Positive kernels for the spin-1 chain with Ising couplings 1/r², short-range XX bonds and short-range Ising bonds

Each site n ∈ ℤ has a spin Sₙ of length 1 (ħ = 1), and

H = Σₙ Σᵣ J(r) SᶻₙSᶻₙ₊ᵣ + Σₙ [2 (SˣₙSˣₙ₊₁ + SʸₙSʸₙ₊₁) − 0.5 SᶻₙSᶻₙ₊₁],

with J(r) = 1/r² for every r ≥ 1. Bound the ground-state energy per site, e, with no cut-off on the range.

Bounds are rounded outwards (lower ones down, upper ones up), and each term of a lower bound is rounded down. Gaps and percentages come from the printed numbers.

For a block of ℓ adjacent spins with total spin T, let Q(ℓ) = (Tᶻ)² ≥ 0. Summed over positions, it holds each pair at distance r < ℓ with weight 2(ℓ − r), and each (Sᶻₙ)² with weight ℓ. Since J = 1, 1/4, 1/9, 1/16, 1/25, 1/36, … is convex, the numbers a(ℓ) = [J(ℓ − 1) − 2J(ℓ) + J(ℓ + 1)]/2 are positive: a(4) = 47/3600, a(5) = 37/7200, a(6) ≈ 0.00243, a(7) ≈ 0.00129, …. Per site, the sum of a(ℓ)Q(ℓ) over ℓ ≥ 4 is ½G(0) (Sᶻₙ)² + Σᵣ G(r) SᶻₙSᶻₙ₊ᵣ, where G equals J for r ≥ 3 and continues inwards along a straight line, G(2) = 23/144, G(1) = 5/24 and G(0) = 37/144. G is called a positive kernel because this operator is nonnegative.

Taking that operator out of H leaves J − G = 19/24 at r = 1 and 13/144 at r = 2, the short-range terms, and the self-energy −(37/288) (Sᶻₙ)². This is the sum of the translates of

K = (7/48) (Sᶻ₁Sᶻ₂ + Sᶻ₂Sᶻ₃) + (13/144) Sᶻ₁Sᶻ₃ + Sˣ₁Sˣ₂ + Sʸ₁Sʸ₂ + Sˣ₂Sˣ₃ + Sʸ₂Sʸ₃ − (37/864) [(Sᶻ₁)² + (Sᶻ₂)² + (Sᶻ₃)²],

and so at least K's lowest level per site. The sectors of K begin at −2.59741 for total Sᶻ = 0 (7 states), −2.359 for ±1 (6), −1.382 for ±2 (3) and 73/288 ≈ 0.253 for ±3 (1). So e ≥ −2.5975.

A matrix-product state of bond dimension 24, with blocks of over 49 spins bounded piecewise by Cauchy–Schwarz, gives e ≤ −2.333. It has ⟨Q(4)⟩ = 0.71, ⟨Q(5)⟩ = 0.75, ⟨Q(6)⟩ = 0.78, ⟨Q(7)⟩ = 0.81 and ⟨Q(12)⟩ = 0.89. Its Σ a(ℓ)⟨Q(ℓ)⟩ over 4 ≤ ℓ ≤ 49 is 0.018, which is 7% of the gap from −2.333 down to −2.5975.

Using only blocks with ℓ ≥ 6 gives G(0), …, G(4) ≈ 0.1011, 0.0889, 0.0767, 0.0644, 0.0522, so J − G ≈ 0.9111, 0.1733, 0.0467, 0.0103. Sharing each remaining term unevenly among its copies on five spins gives

K = −0.2 Sᶻ₁Sᶻ₂ + 0.4 Sᶻ₂Sᶻ₃ + 0.4111 Sᶻ₃Sᶻ₄ − 0.2 Sᶻ₄Sᶻ₅ − 0.1 Sᶻ₁Sᶻ₃ + 0.3733 Sᶻ₂Sᶻ₄ − 0.1 Sᶻ₃Sᶻ₅ + 0.02335 Sᶻ₁Sᶻ₄ + 0.02335 Sᶻ₂Sᶻ₅ + 0.0103 Sᶻ₁Sᶻ₅ + 0.6 (Sˣ₁Sˣ₂ + Sʸ₁Sʸ₂) + 0.4 (Sˣ₂Sˣ₃ + Sʸ₂Sʸ₃) + 0.4 (Sˣ₃Sˣ₄ + Sʸ₃Sʸ₄) + 0.6 (Sˣ₄Sˣ₅ + Sʸ₄Sʸ₅) − 0.2 (Sᶻ₁)² + 0.1 (Sᶻ₂)² + 0.1494 (Sᶻ₃)² + 0.1 (Sᶻ₄)² − 0.2 (Sᶻ₅)².

The lowest sectors of K begin at −2.42503 for total Sᶻ = 0, −2.376 for ±1, −2.173 for ±2 and −1.694 for ±3. So e ≥ −2.4251 − 0.0002 (rounding of the couplings) = −2.4253.

Below, couplings that fit in a cluster are bounded by minimizing over density matrices with equal left and right marginals. The longer ones are each set to their least value, −J(r), or absorbed in a kernel that equals J at those distances. It is the straight line, or an optimized one that may hold any squares of weighted sums of 25 adjacent spins. A gap is the distance to −2.333 as a fraction of |e| ≈ 2.333.

spins | ΣJ beyond the cluster | bond by bond | gap | straight line | gap | optimized | gap | its time
3 | 0.39 | −3.002 | 29% | −2.580 | 11% | −2.570 | 10% | 0.09 s
4 | 0.28 | −2.777 | 19% | −2.477 | 6.2% | −2.472 | 6.0% | 0.1 s
5 | 0.22 | −2.654 | 14% | −2.423 | 3.9% | −2.420 | 3.7% | 0.4 s

Altogether −2.420 ≤ e ≤ −2.333. The lower bound comes from the table's optimized entry for five spins, by a separate certificate that is not printed. On five spins the optimized kernel leaves a gap of 0.087, 3.7 times smaller than the 0.321 from bounding far bonds one by one. The kernels there, and the uncertified means of SᶻₙSᶻₙ₊ᵣ, are:

r | J | straight-line G | optimized G | mean with the optimized G | in the trial state
0 | – | 0.101 | 0.125 | – | –
1 | 1.0 | 0.089 | 0.118 | −0.217 | −0.202
2 | 0.25 | 0.077 | 0.101 | −0.031 | −0.015
3 | 0.11 | 0.064 | 0.080 | −0.031 | −0.011
4 | 0.063 | 0.052 | 0.058 | −0.217 | −0.005